Pairing of 12 active neutrons in orbits of a spherical Nilsson potential: quasi-spin bounds

Above a frozen core, the model keeps three levels (0d3/2, 0f7/2, 1p3/2) at ε = 0, 4.8, 7.4 MeV, with room for Ω = 2, 4, 2 time-reversed pairs. All 12 neutrons are paired (seniority 0). With p_j pairs in level j, and S₊ = Σ S_j₊ creating a pair in any state,
H = 9.6 p₂ + 14.8 p₃ − G S₊S₋, G = 0.5 MeV.
Bound the lowest energy E in this sector.

Bounds are rounded outwards (lower ones down, upper ones up), and the terms that go into them to the safe side. Gaps come from the printed numbers, unless stated otherwise.

The levels are quasi-spins 1, 2, 1, with S_j₊S_j₋ = p_j(Ω_j − p_j + 1). The Fermi sea p = (2, 4, 0) gives E ≤ 38.4 − 0.5·(2·1 + 4·1) = 35.4. The total quasi-spin is ≤ 4, so its Casimir gives S₊S₋ ≤ 6·3 = 18 and E ≥ 38.4 − 0.5·18 = 29.4. The state φ that attains 18 fills each level to 3/4, and has energy (3/4)·68 − 9 ≤ 42.000.

Schur complement. The state φ draws 6 of 8 places without replacement, so its energy variance is (6·2/7)·[806.72/8 − (68/8)²] ≤ 49.0115. Orthogonal to φ the quasi-spin is ≤ 3, so S₊S₋ ≤ 5·2 and H ≥ 38.4 − 0.5·10 = 33.4. The lower root of (42 − E)(33.4 − E) = 49.0115 gives E ≥ 29.484.

Pair vibrations (RPA). Close the lowest two levels, with six pairs and energy 38.4. Let b = S_j₋/√Ω_j above and S_j₊/√Ω_j below. Then b†b is at most the number of excitations and [b, b†] ≤ 1, so Bogoliubov's sum of squares for true bosons, if stable, still bounds H from below. Give the bosons the coupling 0.4, and bound the other 0.1 of G by the Casimir. The modes solve
2/z + 4/(z − 9.6) + 2/(14.8 − z) = 1/0.4.
At z = 12.1162 the left side is at most 0.16507 + 1.58970 + 0.74522 < 1/0.4, so this chemical potential is stable, and the roots below that are ≤ 0.7123 and 12.1162. Their shifts from the closed levels give the zero-point energy, so E ≥ 38.4 − (0.7123 − 0) − (12.1162 − 9.6) − 0.1·18 ≥ 33.371.

Barta. No off-diagonal element of H is positive, so E is at least the least local energy Hψ/ψ of any ψ > 0. With the amplitude Π x_j^p_j on each placement of the 6 pairs, Hψ/ψ = Σ 2ε_j p_j − G[6 + (Σ p_j/x_j)(Σ (Ω_j − p_j) x_j)]. For x = 1, 0.413, 0.0951, the five lowest of the 6 fillings p and the highest are
(0, 4, 2): 68 − 0.5·(6 + 30.7158·2) ≥ 34.284
(2, 2, 2): 48.8 − 0.5·(6 + 27.8732·0.826) ≥ 34.288
(2, 4, 0): 38.4 − 0.5·(6 + 11.6853·0.1902) ≥ 34.288
(1, 3, 2): 58.4 − 0.5·(6 + 29.2945·1.413) ≥ 34.703
(2, 3, 1): 43.6 − 0.5·(6 + 19.7792·0.5081) ≥ 35.575
(1, 4, 1): 53.2 − 0.5·(6 + 21.2005·1.0951) ≥ 38.591
So E ≥ 34.284.

Cauchy–Schwarz. Here the hole ordering S₊S₋ = S₋S₊ + 4 does better. With weights w = 0.068, 0.385, 0.547 of sum 1, S₋S₊ ≤ Σ S_j₋S_j₊/w_j, so H ≥ Σ f_j(p_j) − 2 with convex f_j:
f₁ = −(0.5/0.068)(p + 1)(2 − p), increments 0, 14.706
f₂ = 9.6 p − (0.5/0.385)(p + 1)(4 − p), increments 7.003, 9.600, 12.197, 14.795
f₃ = 14.8 p − (0.5/0.547)(p + 1)(2 − p), increments 14.800, 16.628
The 6 smallest increments end at 14.795 (next: 14.800) and give p = (2, 4, 0), so E ≥ 0 + 38.4 − 1.8282 − 2 ≥ 34.571.

The projected BCS state (S₁₊ + 0.37 S₂₊ + 0.06 S₃₊)⁶|0⟩/6! has a squared norm of about 0.000432, the t⁶ coefficient of (1 + t)² (1 + 0.1369 t)⁴ (1 + 0.0036 t)². It has ⟨p⟩ ≈ 1.99, 3.82, 0.191 and, from unrounded values, Σ 2ε_j⟨p_j⟩ ≤ 39.51064 and ⟨S₊S₋⟩ ≥ 9.71173, so E ≤ 39.51064 − 0.5·9.71173 ≤ 34.6548. Barta's least and greatest local energies Hψ/ψ for a converged ψ > 0 (6 components, 10 ms) give 34.6453 ≤ E ≤ 34.6454, with ⟨p⟩ ≈ 1.99, 3.82, 0.194. That upper bound is a gain of 0.7546 MeV on the sea, of which this projected state misses 1.2%.

The column G = 0.5 gives the gap from each lower bound above to 34.6454, as a share of that gain. The other two use their own gains, and retuned, unrounded bounds.
method | G = 0.125 | G = 0.5 | G = 2 | time
Casimir | 4615% | 695% | 71% | <1 ms
Schur | 11817% | 684% | 20% | <1 ms
bosons | 6.1% | 169% | 31% | 30 ms
Barta | 90% | 48% | 2.3% | 20 ms
Cauchy–Schwarz | 0.15% | 9.9% | 31% | 40 ms